A sum of squares for a cluster–Ising model on a star with five arms

Each site has a spin ½ with Pauli matrices X, Y, Z, and a string is a product of these. Enclose the lowest eigenvalue E₀ of
  (a) H = −3X₁Z₂Z₃Z₄Z₅Z₆ − 3Z₁X₂ − 3Z₁X₃ − 3Z₁X₄ − 3Z₁X₅ − 3Z₁X₆ − 2Z₁Z₂ − 2Z₁Z₃ − 2Z₁Z₄ − 2Z₁Z₅ − 2Z₁Z₆
  (b) H = −X₁Z₂Z₃Z₄Z₅Z₆ − Z₁X₂ − Z₁X₃ − Z₁X₄ − Z₁X₅ − Z₁X₆ + Y₁Y₂ + Y₁Y₃ + Y₁Y₄ + Y₁Y₅ + 4Y₁Y₆

Bounds are rounded outwards (lower ones down, upper ones up). Unless stated otherwise, percentages come from the rounded numbers as printed.

(a) Giving each term its own lowest eigenvalue, E₀ ≥ −28. The aim is to write the energy as a constant plus squares A†A, whose means cannot be negative. H is unchanged by the site permutations (2 3 4 5 6) and (2 3). Average the ground state over the group that these generate, and write ≃ between operators that then have equal means. Then H ≃ −3X₁Z₂Z₃Z₄Z₅Z₆ − 15Z₁X₂ − 10Z₁Z₂. In A†A, two strings with real coefficients leave a cross term only if they commute, and a relative factor i reverses that. Take
  A₁ = 4 − 3X₁Z₂Z₃Z₄Z₅Z₆ − 2Z₁Z₂ − 2X₂Z₆
    A₁² = 33 − 24X₁Z₂Z₃Z₄Z₅Z₆ − 16Z₁Z₂ − 16X₂Z₆ ≃ 33 − 24X₁Z₂Z₃Z₄Z₅Z₆ − 16Z₁Z₂ − 16Z₂X₃
  A₂ = 4Z₁X₃ − 7Z₁Z₃ + 8iY₃ − X₃X₄
    A₂†A₂ = 130 − 64Z₁Z₃ − 8Z₁X₄ − 112Z₁X₃ + 16Z₃X₄ ≃ 130 − 64Z₁Z₂ − 120Z₁X₂ + 16Z₂X₃
Let W = A₁² + A₂†A₂, and compare it with the energy term by term:
operator | coefficient in W | in 8H
X₁Z₂Z₃Z₄Z₅Z₆ | −24 | −24
Z₁X₂ | −120 | −120
Z₁Z₂ | −16 − 64 = −80 | −80
Z₂X₃ | −16 + 16 = 0 | 0
1 | 33 + 130 = 163 | 0
So 8H ≃ W − 163. As ⟨W⟩ ≥ 0, E₀ ≥ −163/8 = −20.375.

For an upper bound, start from the state with Z₁X₂ = Z₁X₃ = Z₁X₄ = Z₁X₅ = Z₁X₆ = X₁Z₂Z₃Z₄Z₅Z₆ = 1. With c = cos θ and s = sin θ, U = exp(iθG/2) has U†PU = cP + i·sPG if P anticommutes with G. Apply U in turn for
  G = Y₄, c₁ = 24/25, s₁ = 7/25
  G = Y₂, c₂ = 24/25, s₂ = 7/25
  G = Y₆, c₃ = 24/25, s₃ = 7/25
  G = Y₅, c₄ = 24/25, s₄ = 7/25
Only products of the fixed strings have nonzero means in the starting state, so ⟨X₁Z₂Z₃Z₄Z₅Z₆⟩ = c₁c₂c₃c₄ = 331776/390625, ⟨Z₁X₂⟩ = c₂ = 24/25, ⟨Z₁X₃⟩ = 1, ⟨Z₁X₄⟩ = c₁ = 24/25, ⟨Z₁X₅⟩ = c₄ = 24/25, ⟨Z₁X₆⟩ = c₃ = 24/25, ⟨Z₁Z₂⟩ = s₂ = 7/25, ⟨Z₁Z₃⟩ = 0, ⟨Z₁Z₄⟩ = s₁ = 7/25, ⟨Z₁Z₅⟩ = s₄ = 7/25, ⟨Z₁Z₆⟩ = s₃ = 7/25. This gives ⟨H⟩ = −3·(331776/390625) − 3·(24/25) − 3 − 3·(24/25) − 3·(24/25) − 3·(24/25) − 2·(7/25) − 2·(7/25) − 2·(7/25) − 2·(7/25) ≤ −19.3080.

Hence −20.375 ≤ E₀ ≤ −19.3080, a gap of 5.5% of the trial energy's depth below the spectrum's mean (at 0). Numerically (uncertified) E₀ ≈ −19.7873, so the lower bound has 55% of the slack. Of the unrounded lower bound's slack in the ground state, in shares rounded to add up, the squares in turn hold 88%, 12%.

(b) Term by term, E₀ ≥ −14. H is unchanged by the site permutations (2 3 4 5) and (2 3). Average the ground state over the group that these generate, and write ≃ between operators that then have equal means. Then H ≃ −X₁Z₂Z₃Z₄Z₅Z₆ − 4Z₁X₂ − Z₁X₆ + 4Y₁Y₂ + 4Y₁Y₆. Take
  A₁ = 10X₁ + 2Z₃ + 2Z₄ + Z₅ − 2Z₆ + 3iY₁X₂ + 2iY₁X₆ + 10iZ₁Y₆
    A₁†A₁ = 226 + 40X₁Z₃ + 40X₁Z₄ + 20X₁Z₅ − 80X₁Z₆ − 60Z₁X₂ − 80Z₁X₆ + 208Y₁Y₆ + 8Z₃Z₄ + 4Z₃Z₅ − 8Z₃Z₆ + 4Z₄Z₅ − 8Z₄Z₆ − 4Z₅Z₆ + 12X₂X₆ ≃ 226 + 100X₁Z₂ − 80X₁Z₆ − 60Z₁X₂ − 80Z₁X₆ + 208Y₁Y₆ + 16Z₂Z₃ − 20Z₂Z₆ + 12X₂X₆
  A₂ = 10X₁ − 4Z₂ + Z₃ + Z₄ + 2Z₅ + 4Z₆ + 5iY₁X₂ + 10iZ₁Y₂ − iY₁X₆
    A₂†A₂ = 264 − 180X₁Z₂ + 20X₁Z₃ + 20X₁Z₄ + 40X₁Z₅ + 80X₁Z₆ − 180Z₁X₂ + 240Y₁Y₂ + 20Z₁X₆ − 8Z₂Z₃ − 8Z₂Z₄ − 16Z₂Z₅ − 32Z₂Z₆ + 2Z₃Z₄ + 4Z₃Z₅ + 8Z₃Z₆ + 4Z₄Z₅ + 8Z₄Z₆ + 16Z₅Z₆ + 8Y₁Y₆ − 10X₂X₆ ≃ 264 − 100X₁Z₂ + 80X₁Z₆ − 180Z₁X₂ + 240Y₁Y₂ + 20Z₁X₆ − 22Z₂Z₃ + 8Y₁Y₆ − 10X₂X₆
  A₃ = 4X₆ + iY₁Z₂ + iY₁Z₃ + iY₁Z₄ + iY₁Z₅ + 5iY₁Z₆
    A₃†A₃ = 45 + 40Y₁Y₆ + 2Z₂Z₃ + 2Z₂Z₄ + 2Z₂Z₅ + 10Z₂Z₆ + 2Z₃Z₄ + 2Z₃Z₅ + 10Z₃Z₆ + 2Z₄Z₅ + 10Z₄Z₆ + 10Z₅Z₆ ≃ 45 + 40Y₁Y₆ + 12Z₂Z₃ + 40Z₂Z₆
Let W = 2A₁†A₁ + 2A₂†A₂ + A₃†A₃:
operator | in W | in 120H
X₁Z₂Z₃Z₄Z₅Z₆ | 0 | −120
Z₁X₂ | 2·(−60) + 2·(−180) = −480 | −480
Z₁X₆ | 2·(−80) + 2·20 = −120 | −120
Y₁Y₂ | 2·240 = 480 | 480
Y₁Y₆ | 2·208 + 2·8 + 40 = 472 | 480
X₁Z₂ | 2·100 + 2·(−100) = 0 | 0
X₁Z₆ | 2·(−80) + 2·80 = 0 | 0
Z₂Z₃ | 2·16 + 2·(−22) + 12 = 0 | 0
Z₂Z₆ | 2·(−20) + 40 = 0 | 0
X₂X₆ | 2·12 + 2·(−10) = 4 | 0
1 | 2·226 + 2·264 + 45 = 1025 | 0
So 120H ≃ W − 1025 − 120X₁Z₂Z₃Z₄Z₅Z₆ + 8Y₁Y₆ − 4X₂X₆. As ⟨W⟩ ≥ 0 and no string's mean exceeds 1 in size, E₀ ≥ (−1025 − 120 − 8 − 4)/120 = −1157/120 ≥ −9.6417.

For an upper bound, start from the state with Y₁Y₂ = Y₁Y₃ = Y₁Y₄ = Y₁Y₅ = Y₁Y₆ = −1, X₁Z₂Z₃Z₄Z₅Z₆ = 1. Apply U for
  G = X₁Y₄X₆, c₁ = 24/25, s₁ = 7/25
Then ⟨X₁Z₂Z₃Z₄Z₅Z₆⟩ = 1, ⟨Z₁X₂⟩ = ⟨Z₁X₃⟩ = ⟨Z₁X₄⟩ = ⟨Z₁X₅⟩ = 0, ⟨Z₁X₆⟩ = s₁ = 7/25, ⟨Y₁Y₂⟩ = ⟨Y₁Y₃⟩ = ⟨Y₁Y₄⟩ = ⟨Y₁Y₅⟩ = −c₁ = −24/25, ⟨Y₁Y₆⟩ = −1. This gives ⟨H⟩ = −1 − 7/25 − 24/25 − 24/25 − 24/25 − 24/25 + 4·(−1) = −9.12.

Hence −9.6417 ≤ E₀ ≤ −9.12, a gap of 5.7% of the trial energy's depth below the spectrum's mean (at 0). Numerically E₀ ≈ −9.4246, so the upper bound has 58% of the slack. The squares hold 29%, 29%, 26%, and the leftover terms 16%.